Width of the first band of the optical superlattice −0.5 cos 4x + 0.6 cos 6x

An atom on the infinite line has H = −d²/dx² + V with V = −0.5 cos 4x + 0.6 cos 6x, of period π, in recoil units. Bound the width of band 1, counting the lowest as 1.

Bounds are rounded outwards (lower ones down, upper ones up). Percentages, and bounds on the width for this V, come from the printed numbers.

V is even, so by Floquet theory gap n lies between the levels aₙ and bₙ that grow out of cos nx and sin nx. Band 1 runs from a₀ to min(a₁, b₁), and bounding all three as below shows that these are a₀ and b₁. Adding the amplitudes gives V ≥ v = −1.1.

a₀ is the lowest level among 1, cos 2x, cos 4x, …, where
V × 1 = −0.5 cos 4x + 0.6 cos 6x
V cos 2x = −0.25 cos 2x + 0.3 cos 4x − 0.25 cos 6x + 0.3 cos 8x
V cos 4x = −0.25 + 0.3 cos 2x − 0.25 cos 8x + 0.3 cos 10x
Twice the mean of f(H − E)g, for f and g up to cos 4x, is the matrix

  [−2E, 0, −0.5]
  [0, 3.75 − E, 0.3]
  [−0.5, 0.3, 16 − E]

At E = −0.0078 its pivots in Gaussian elimination (exact in sign) are 0.0156, 3.76 and −0.0418. As one is negative, min–max gives a₀ < −0.0078. On the omitted waves H − E ≥ q² + v − E, where q ≥ 6 is the wave number. So the Schur complement is at least the matrix minus Σ uuᵀ/(q² + v − E), with u each wave's column of couplings. For the lower bound take E = −0.013:

omitted | u | denominator
cos 6x | (0.6, −0.25, 0) | 36 − 1.1 + 0.013 = 34.913
cos 8x | (0, 0.3, −0.25) | 64 − 1.1 + 0.013 = 62.913
cos 10x | (0, 0, 0.3) | 100 − 1.1 + 0.013 = 98.913

The entries that change are
(1, 1): 0.026 − 0.36/34.913 ≈ 0.01568865
(1, 2): 0 + 0.15/34.913 ≈ 0.00429639
(2, 2): 3.763 − 0.0625/34.913 − 0.09/62.913 ≈ 3.75977929
(2, 3): 0.3 + 0.075/62.913 ≈ 0.30119212
(3, 3): 16.013 − 0.0625/62.913 − 0.09/98.913 ≈ 16.01109667

The pivots become 0.0157, 3.76 and 0.0249. As none is negative, a₀ ≥ −0.013.

b₁ is the lowest level among sin x, sin 3x, sin 5x, …, where
V sin x = 0.25 sin 3x − 0.55 sin 5x + 0.3 sin 7x
V sin 3x = 0.25 sin x − 0.3 sin 3x − 0.25 sin 7x + 0.3 sin 9x
V sin 5x = −0.55 sin x − 0.25 sin 9x + 0.3 sin 11x
Up to sin 5x the matrix is

  [1 − E, 0.25, −0.55]
  [0.25, 8.7 − E, 0]
  [−0.55, 0, 25 − E]

At E = 0.9794 its pivots are 0.0206, 4.69 and −0.170. As one is negative, b₁ < 0.9794. For the lower bound take E = 0.9772:

omitted | u | denominator
sin 7x | (0.3, −0.25, 0) | 49 − 1.1 − 0.9772 = 46.9228
sin 9x | (0, 0.3, −0.25) | 81 − 1.1 − 0.9772 = 78.9228
sin 11x | (0, 0, 0.3) | 121 − 1.1 − 0.9772 = 118.9228

The entries that change are
(1, 1): 0.0228 − 0.09/46.9228 ≈ 0.020882
(1, 2): 0.25 + 0.075/46.9228 ≈ 0.251598
(2, 2): 7.7228 − 0.0625/46.9228 − 0.09/78.9228 ≈ 7.720328
(2, 3): 0 + 0.075/78.9228 ≈ 0.000950
(3, 3): 24.0228 − 0.0625/78.9228 − 0.09/118.9228 ≈ 24.021251

The pivots become 0.0209, 4.69 and 0.167. As none is negative, b₁ ≥ 0.9772.

So 0.985 ≤ b₁ − a₀ ≤ 0.9924. With other numbers of waves in each sector:

waves | a₀ | b₁ | uncertainty/width | time
1 | [−0.014, 0.001] | [0.975, 1.001] | 4.1% | 2 ms
2 | [−0.014, 0.001] | [0.976, 0.992] | 3.1% | 2 ms
3 | [−0.0130, −0.0078] | [0.9772, 0.9794] | 0.75% | 2 ms
4 | [−0.0128305, −0.0128288] | [0.9773340, 0.9773378] | 0.00056% | 2 ms

The width therefore lies in [0.9901628, 0.9901683], about 99% of the free value 1 − 0.

A band's Wannier function is centred on x = 0 if its two edges have the same parity, and on π/2 otherwise (Kohn, Zak). Certified with up to 24 waves, and rounded outwards:

band | bottom | top | centre
1 | a₀ ≥ −0.013 | b₁ ≤ 0.978 | π/2
2 | a₁ ≥ 0.990 | a₂ ≤ 3.740 | 0
3 | b₂ ≥ 4.238 | b₃ ≤ 8.706 | 0

Changing one amplitude:

amplitude of cos 6x | width of band 1
−0.6 | [0.990, 0.991]
0 | [0.997, 0.998]
0.3 | [0.993, 0.994]
0.6 | [0.990, 0.991]
1.2 | [0.981, 0.982]
1.8 | [0.972, 0.973]